O(6) quantum rotors on the four-dimensional hypercubic lattice

Each site of the infinite four-dimensional hypercubic lattice has a unit vector n with 6 components, whose squared angular momentum L² has levels l(l + 4). A site has 8 neighbours.
H = ½ Σ L_i² − 5 Σ_⟨ij⟩ n_i·n_j.
Bound the ground-state energy per site, e.

Bounds are rounded outwards (lower ones down, upper ones up). Gaps come from the printed bounds.

Write the coupling as −20n·γn, where the matrix γ has 1/8 on bonds. Then −1 ≤ γ ≤ 1, and dropping L² gives e ≥ −20. Next give each bond the share |γ_ij| of its ends' kinetic energy. Its ground state is rotation invariant, and there it is |γ_ij| times the pendulum L² − 40 cos θ, with cos θ = n_i·n_j, which is tridiagonal on the zonal harmonics C_l, since cos θ C_l = ((l + 4)C_(l+1) + l C_(l−1))/(2l + 4). Its off-diagonal entries are negative, so putting any positive numbers in place of the C_l bounds it by the least ratio of a row's value to its C_l. Successive ratios C_l/C_(l−1) = 0.541, 0.43, 0.346, 0.282, 0.239, 0.265, 1, 1, … give at least −21.67. The shares add up to ½ per site, so e ≥ −10.835.

Completing a square gives L_i² ≥ div F_i − F_i² for any tangent field F_i. For a matrix B = b(γ), let F_i be the part of (Bn)_i tangent to the sphere, and s = n_i·(Bn)_i. Then L_i² ≥ 5(B_ii − s) + s² − (Bn)_i², and s² − 5s ≥ −25/4. What is left of H is a quadratic form in unit vectors, which its extreme eigenvalue bounds, so
e ≥ (5/2) tr b − 25/8 − ½ max(b² + 40γ),
with the trace taken per site and the maximum over −1 ≤ γ ≤ 1. Closed walks give tr γ² = 8/8² = 1/8, tr γ⁴ = 168/8⁴ and tr γ⁶ = 5120/8⁶, while tr γ = tr γ³ = tr γ⁵ = 0.
b = 5.26 − 3.8γ has tr b = 5.26 and b² + 40γ = 27.6676 + 0.024γ + 14.44γ² ≤ 42.132, so e ≥ −11.041.
b = 6.31 − 3.57γ − 2.35γ² has tr b = 6.01625 and b² + 40γ = 39.8161 − 5.0534γ − 16.9121γ² + 16.779γ³ + 5.5225γ⁴ ≤ 40.153, so e ≥ −8.161.
b = 6.33 − 3.16γ − 1.73γ² − 1.18γ³ has tr b = 6.11375 and b² + 40γ = 40.0689 − 0.0056γ − 11.9162γ² − 4.0052γ³ + 10.4505γ⁴ + 4.0828γ⁵ + 1.3924γ⁶ ≤ 40.069, so e ≥ −7.876.
The spherical model's b = √(40 − 40γ) has tr b ≥ 6.2102 by Gauss quadrature, so e ≥ −7.600, which is the spin-wave energy less 25/8, but for rounding and the error of that quadrature.

From above, independent rotors with |ψ|² = exp(κ cos θ) have ⟨cos θ⟩ = m(κ) = I₃(κ)/I₂(κ) and energy (5/8)κm − 20m². At κ = 10, m = 0.7707 and e ≤ −7.062. If |ψ|² is the distribution of the directions of correlated Gaussian vectors, the bound is only −6.051.

The table collects the lower bounds, by the degree of b. Gaps to −7.062 are relative to the best trial state's |e|, 7.062.
method | e ≥ | gap | seconds
single bonds | −10.835 | 53% | –
degree 1 | −11.041 | 56% | 0.005
degree 2 | −8.161 | 16% | 0.009
degree 3 | −7.876 | 12% | 0.01
degree 5 | −7.651 | 8.3% | 0.02
degree 8 | −7.607 | 7.7% | 0.08
square root | −7.600 | 7.6% | 0.09
So −7.600 ≤ e ≤ −7.062. Second-order perturbation theory gives −(4 × 25)/30 ≈ −3.333, above a trial state. Spin waves give −20 + 5/2 × 6.211 ≈ −4.47, above a trial state.
The structure factor S(k) averages to n² = 1 over the zone. For k ≠ 0, reflection positivity caps each component's susceptibility at 1/ε, with ε = 40(1 − γ(k)), and its double commutator with H is 5/6. So S(k) ≤ ½√(30/ε), whose average is at most ½√30 × 0.17. The rest, at least 0.53, must sit at k = 0, which proves long-range order.

With N components, the coupling scaled as N(N − 1), and the better lower bound's gap relative to the size of the upper bound:
N | factor | e ≥ (bonds) | e ≥ (square root) | e ≤ | state | gap
2 | 1/15 | −0.791 | −0.657 | −0.576 | product | 14%
3 | 0.2 | −2.262 | −1.723 | −1.560 | product | 10%
5 | 2/3 | −7.28 | −5.20 | −4.80 | product | 8.3%
9 | 2.4 | −25.65 | −17.52 | −16.41 | product | 6.8%
16 | 8 | −84.48 | −56.39 | −53.25 | product | 5.9%
32 | 496/15 | −346.64 | −227.94 | −218.48 | Gaussian | 4.3%